Stretching zero-point energy of tetrahydrothiophene

Consider the 8 bonds to hydrogen of tetrahydrothiophene (SMILES C1CCSC1), in one puckered conformation, leaving out all other motion: 1 and 2 are C–H (1.100 Å, a = 1.96 Å⁻¹); 3 and 4 are C–H (1.102 Å, a = 1.98 Å⁻¹); 5 and 6 are C–H (1.103 Å, a = 1.95 Å⁻¹); 7 and 8 are C–H (1.103 Å, a = 1.96 Å⁻¹). With Δrᵢ a bond's extension and aᵢ its Morse parameter, let xᵢ = aᵢΔrᵢ ∈ ℝ, pᵢ = −i∂/∂xᵢ and yᵢ = 1 − exp(−xᵢ). Wilson's kinetic matrix and B3LYP/def2-SVP force constants, rounded and without couplings under 0.4%, give symmetric matrices g and f. In cm⁻¹, H = p·gp + y·fy, with

p·gp = 69.7(p₁² + p₂² + p₇² + p₈²) + 71.1(p₃² + p₄²) + 68.9(p₅² + p₆²) − 3.4(p₁p₃ + p₂p₄) − 3.2(p₅p₇ + p₆p₈),
y·fy = 34700(y₁² + y₂²) + 33400(y₃² + y₄²) + 34500(y₅² + y₆²) + 33900(y₇² + y₈²) + 560(y₁y₃ + y₂y₄) + 490(y₅y₇ + y₆y₈).

Bound its lowest eigenvalue E. All claims are about this model, not about experiment.

Bounds, including any figure marked "at least", are rounded outwards (lower ones down, upper ones up); within lower bounds, ε and d·η/2 are rounded up, and the bonds' energies down. The percentages below come from the printed numbers.

Uncoupled, each bond would be a Morse oscillator with energy √(gᵢᵢfᵢᵢ) − gᵢᵢ/4, in all 2·1537.7567 + 2·1523.2441 + 2·1524.5435 + 2·1519.7250 = 12210.5386. Since |2gᵢⱼpᵢpⱼ| ≤ ε(gᵢᵢpᵢ² + gⱼⱼpⱼ²) for ε = |gᵢⱼ|/√(gᵢᵢgⱼⱼ), and likewise for f, paying for the cross terms leaves the shares (0.975, 0.975, 0.975, 0.975, 0.976, 0.976, 0.976, 0.976) of the gᵢᵢ and (0.991, 0.991, 0.991, 0.991, 0.992, 0.992, 0.992, 0.992) of the fᵢᵢ. So E ≥ 2·1511.7 + 2·1497.44 + 2·1500.23 + 2·1495.49 = 12009.72, and with one quantum in bond 7 the next level is at least 14898.68.

Completing a square with any vector field F(x) gives p·gp ≥ div F − F·g⁻¹F. Take F = N(y − η) for a matrix N with diagonal d, so that div F = Σdᵢ(1 − yᵢ), and put η = f⁻¹d/2. What remains is a quadratic form, and

E ≥ tr N − d·η/2 whenever f − Nᵀg⁻¹N ⪰ 0.

For N = diag(1542.6, 1542.6, 1528.5, 1528.5, 1529.3, 1529.3, 1524.7, 1524.7) that matrix has the pivots 539, 539, 1.75, 1.75, 538, 538, 2.16, 2.16, and E ≥ 12250.2 − 136.40. The choice N = √(gf) makes the matrix vanish. Its trace is half the sum of the harmonic frequencies 3053.6, 3053.6, 3067.4, 3067.4, 3103.5, 3103.5, 3124.2, 3124.2, which before their rounding is at least 12348.722. It has d = (1554.98, 1554.98, 1540.82, 1540.82, 1541.59, 1541.59, 1536.97, 1536.97) and η = (0.0222, 0.0222, 0.0229, 0.0229, 0.0222, 0.0222, 0.0225, 0.0225), whose unrounded values give d·η/2 ≤ 138.599.

From above, take the product of exp(−bᵢ(1 − mᵢ)xᵢ + bᵢyᵢ), with b = (22.31, 22.31, 21.67, 21.67, 22.38, 22.38, 22.05, 22.05) and means ⟨y⟩ = m = (0.0222, 0.0222, 0.0229, 0.0229, 0.0222, 0.0222, 0.0225, 0.0225). Its energy is 6036.00 (kinetic) + 6036.99 (variances) + 138.62 (m·fm). Ritz's method multiplies it by polynomials in y. Each distance below is to the best opposite bound, 12210.135311 or 12210.135313, relative to the anharmonic correction 138.599.

method | bound | distance | time
N diagonal | ≥ 12113.80 | 70% | 20 ms
N on bonds that meet (16 entries) | ≥ 12210.123 | 0.0089% | 30 ms
N full (64 entries) | ≥ 12210.123 | 0.0089% | 10 ms
degree 0 (1 function) | ≤ 12211.7 | 1.1% | 40 ms
degree 2 (45 functions) | ≤ 12210.159 | 0.017% | 40 ms
degree 4 (495 functions) | ≤ 12210.135339 | 2.0×10⁻⁵% | 60 ms
degree 6 (3003 functions) | ≤ 12210.135313 | 1.4×10⁻⁶% | 100 ms

Temple's inequality, with the variance 0.001895 at degree 6 and the next level's bound 14898.68, gives E ≥ 12210.135311. That beats the full N. So 12210.135311 ≤ E ≤ 12210.135313 for tetrahydrothiophene, and the uncoupled value is too high by at least 0.40.

Forcing some entries of N to zero, and maximizing its trace again, shows what the 5 kinds of pair with the largest |NᵢⱼNⱼᵢ| are worth; the loss is the fall in the lower bound. Couplings are relative to the geometric mean of the diagonal, and the correlation of the y's is the Ritz state's.

pairs | bonds | in g | in f | correlation | loss
(1,3) (2,4) | C–H, C–H | −0.024 | 0.008 | −0.016 | 48
(5,7) (6,8) | C–H, C–H | −0.023 | 0.007 | −0.015 | 48
(7,8) | C–H, C–H | 0 | 0 | 0.000 | <0.3
(1,2) | C–H, C–H | 0 | 0 | −1×10⁻¹¹ | <0.3
(1,4) (2,3) | C–H, C–H | 0 | 0 | −1×10⁻¹¹ | <0.3

For other masses, recalculate the full N, and the Ritz value at degree 6 with b and m adapted to the new g. A deuteron on bond 1 makes g₁₁ = 37.6 and 11804.987 ≤ E ≤ 11805.000. A deuteron on bond 3 makes g₃₃ = 38.34 and 11808.688 ≤ E ≤ 11808.701. A deuteron on bond 5 makes g₅₅ = 37.12 and 11807.755 ≤ E ≤ 11807.768. A deuteron on bond 7 makes g₇₇ = 37.6 and 11809.800 ≤ E ≤ 11809.813. In this model deuterium therefore prefers bond 1 (C–H), by at least 2.7 cm⁻¹.

Gaps and ratios use the printed bounds unless stated. Intermediate decimals and uncertified values are each rounded from full precision. The final lower bound is from Temple's inequality.